An SU(N) antiferromagnet on a graph of seven sites and twelve bonds

Each site has one of N colours A, B, …, and Pᵢⱼ swaps two sites. Enclose the lowest eigenvalue E₀ of
  (a) H = 3P₁₂ + 3P₁₃ + 4P₂₃ + P₂₄ + P₂₅ + 3P₂₆ + P₃₅ + 4P₃₆ + 3P₃₇ + P₄₆ + P₅₆ + 3P₆₇, with N = 3
  (b) H = 2P₁₂ + 2P₁₃ + 2P₂₃ + 2P₂₄ + 3P₂₅ + 2P₂₆ + 3P₃₅ + 2P₃₆ + 2P₃₇ + 2P₄₆ + 3P₅₆ + 2P₆₇, with N = 3
  (c) H = 4P₁₂ + P₁₃ + P₂₃ + P₂₄ + 4P₂₅ + P₂₆ + P₃₅ + P₃₆ + P₃₇ + P₄₆ + 4P₅₆ + 4P₆₇, with N = 3

Bounds are rounded outwards (lower ones down, upper ones up). Percentages come from the rounded numbers as printed.

(a) Each swap is ±1, so E₀ ≥ −28. A group of sites is classified by Young diagrams of at most N rows, written by their row lengths. The sum of the swaps of a new site with the group equals the content of the new box, its column minus its row (Jucys and Murphy). Too few colours forbid the lowest contents. The swaps of two new sites with a group add up to their two contents minus their own swap, which must be 1 if their boxes share a row and −1 if they share a column. Split H into the left sides of
  (3/2)(P₁₂ + P₁₃ + P₂₆ + P₃₆) ≥ −3: adding 1 and 6 to {2, 3} gives at least 1 − 2 − 1 from (1, 1), −1 + 0 − 1 from (2)
  (3/2)(P₂₃ + P₂₆ + P₃₇ + P₆₇) ≥ −3: adding 2 and 7 to {3, 6} gives at least 1 − 2 − 1 from (1, 1), −1 + 0 − 1 from (2)
  P₁₂ + P₂₃ + P₂₄ + P₂₅ ≥ −2: site 2's box has content at least 1 − N = −2
  (1/2)(P₁₃ + P₂₃ + P₃₆ + P₃₇) ≥ −1: site 3's box has content at least −2
  P₁₃ + P₂₃ + P₃₅ + P₃₆ + P₃₇ ≥ −2: site 3's box has content at least −2
  P₃₆ + P₄₆ + P₅₆ + P₆₇ ≥ −2: site 6's box has content at least −2
  (1/2)P₁₂ + (1/2)P₆₇ ≥ −1
The shared terms add up: 1/2 + 3/2 + 1 = 3 for P₁₂, P₆₇; 3/2 + 1/2 + 1 = 3 for P₁₃, P₃₇; 3/2 + 3/2 = 3 for P₂₆; 3/2 + 1/2 + 1 + 1 = 4 for P₃₆; 3/2 + 1 + 1/2 + 1 = 4 for P₂₃. So E₀ ≥ −14.

For an upper bound, take the antisymmetric states of colours ABC on sites 1, 2 and 3; A on site 4; ABC on sites 5, 6 and 7. A swap is −1 within a group, and between groups its mean is the chance that the two colours agree. So ⟨H⟩ = 3·(−1) + 3·(−1) + 4·(−1) + 1/3 + 1/3 + 3·(1/3) + 1/3 + 4·(1/3) + 3·(1/3) + 1/3 − 1 + 3·(−1) = −28/3 ≤ −9.3333.

Hence −14 ≤ E₀ ≤ −9.3333, a gap of 25% of the trial energy's depth below the spectrum's mean (at 28/3). Numerically (uncertified) E₀ ≈ −12.3804, so the upper bound has 65% of the slack.

(b) Each swap is ±1, so E₀ ≥ −27. Split H into the left sides of
  P₁₂ + P₁₃ + P₂₅ + P₃₅ ≥ −2: adding 1 and 5 to {2, 3} gives at least 1 − 2 − 1 from (1, 1), −1 + 0 − 1 from (2)
  P₂₄ + P₂₅ + P₄₆ + P₅₆ ≥ −2: adding 2 and 6 to {4, 5} gives at least 1 − 2 − 1 from (1, 1), −1 + 0 − 1 from (2)
  P₁₂ + P₂₃ + P₂₄ + P₂₅ + P₂₆ ≥ −2: site 2's box has content at least −2
  P₃₅ + P₃₇ + P₅₆ + P₆₇ ≥ −2: adding 3 and 6 to {5, 7} gives at least 1 − 2 − 1 from (1, 1), −1 + 0 − 1 from (2)
  P₁₃ + P₂₃ + P₃₅ + P₃₆ + P₃₇ ≥ −2: site 3's box has content at least −2
  P₂₆ + P₃₆ + P₄₆ + P₅₆ + P₆₇ ≥ −2: site 6's box has content at least −2
Here 1 + 1 = 2 for P₁₂, P₁₃, P₂₄, P₄₆, P₂₃, P₂₆, P₃₇, P₆₇, P₃₆; 1 + 1 + 1 = 3 for P₂₅, P₃₅, P₅₆. So E₀ ≥ −12.

For an upper bound, take the antisymmetric states of colours ABC on sites 1, 2 and 4; ABC on sites 3, 5 and 6; C on site 7. So ⟨H⟩ = 2·(−1) + 2·(1/3) + 2·(1/3) + 2·(−1) + 3·(1/3) + 2·(1/3) + 3·(−1) + 2·(−1) + 2·(1/3) + 2·(1/3) + 3·(−1) + 2·(1/3) = −7.

Hence −12 ≤ E₀ ≤ −7, a gap of 31% of the trial energy's depth below the spectrum's mean (at 9). Numerically E₀ ≈ −9.8742, so the upper bound has 57% of the slack.

(c) Each swap is ±1, so E₀ ≥ −24. Split H into the left sides of
  (1/2)(P₁₂ + P₁₃ + P₂₅ + P₃₅) ≥ −1: adding 1 and 5 to {2, 3} gives at least 1 − 2 − 1 from (1, 1), −1 + 0 − 1 from (2)
  (1/2)(P₁₂ + P₂₃ + P₂₅) ≥ −1: site 2's box has content at least −2
  P₁₂ + P₂₄ + P₂₅ ≥ −2: site 2's box has content at least −2
  (1/2)(P₃₅ + P₃₇ + P₅₆ + P₆₇) ≥ −1: adding 3 and 6 to {5, 7} gives at least 1 − 2 − 1 from (1, 1), −1 + 0 − 1 from (2)
  (1/2)(P₁₃ + P₂₃ + P₃₇) ≥ −1: site 3's box has content at least −2
  P₂₆ + P₅₆ + P₆₇ ≥ −2: site 6's box has content at least −2
  P₃₆ + P₅₆ + P₆₇ ≥ −2: site 6's box has content at least −2
  P₄₆ + P₅₆ + P₆₇ ≥ −2: site 6's box has content at least −2
  2P₁₂ + 2P₂₅ + (1/2)P₅₆ + (1/2)P₆₇ ≥ −5
Here 2 + 1/2 + 1/2 + 1 = 4 for P₁₂, P₂₅; 1/2 + 1/2 + 1 + 1 + 1 = 4 for P₅₆, P₆₇; 1/2 + 1/2 = 1 for P₁₃, P₃₅, P₂₃, P₃₇. So E₀ ≥ −17.

For an upper bound, take the antisymmetric states of colours ABC on sites 1, 2 and 3; A on site 4; ABC on sites 5, 6 and 7. So ⟨H⟩ = 4·(−1) − 1 − 1 + 1/3 + 4·(1/3) + 1/3 + 1/3 + 1/3 + 1/3 + 1/3 + 4·(−1) + 4·(−1) = −32/3 ≤ −10.6666.

Hence −17 ≤ E₀ ≤ −10.6666, a gap of 34% of the trial energy's depth below the spectrum's mean (at 8). Numerically E₀ ≈ −13.0344, so the lower bound has 63% of the slack.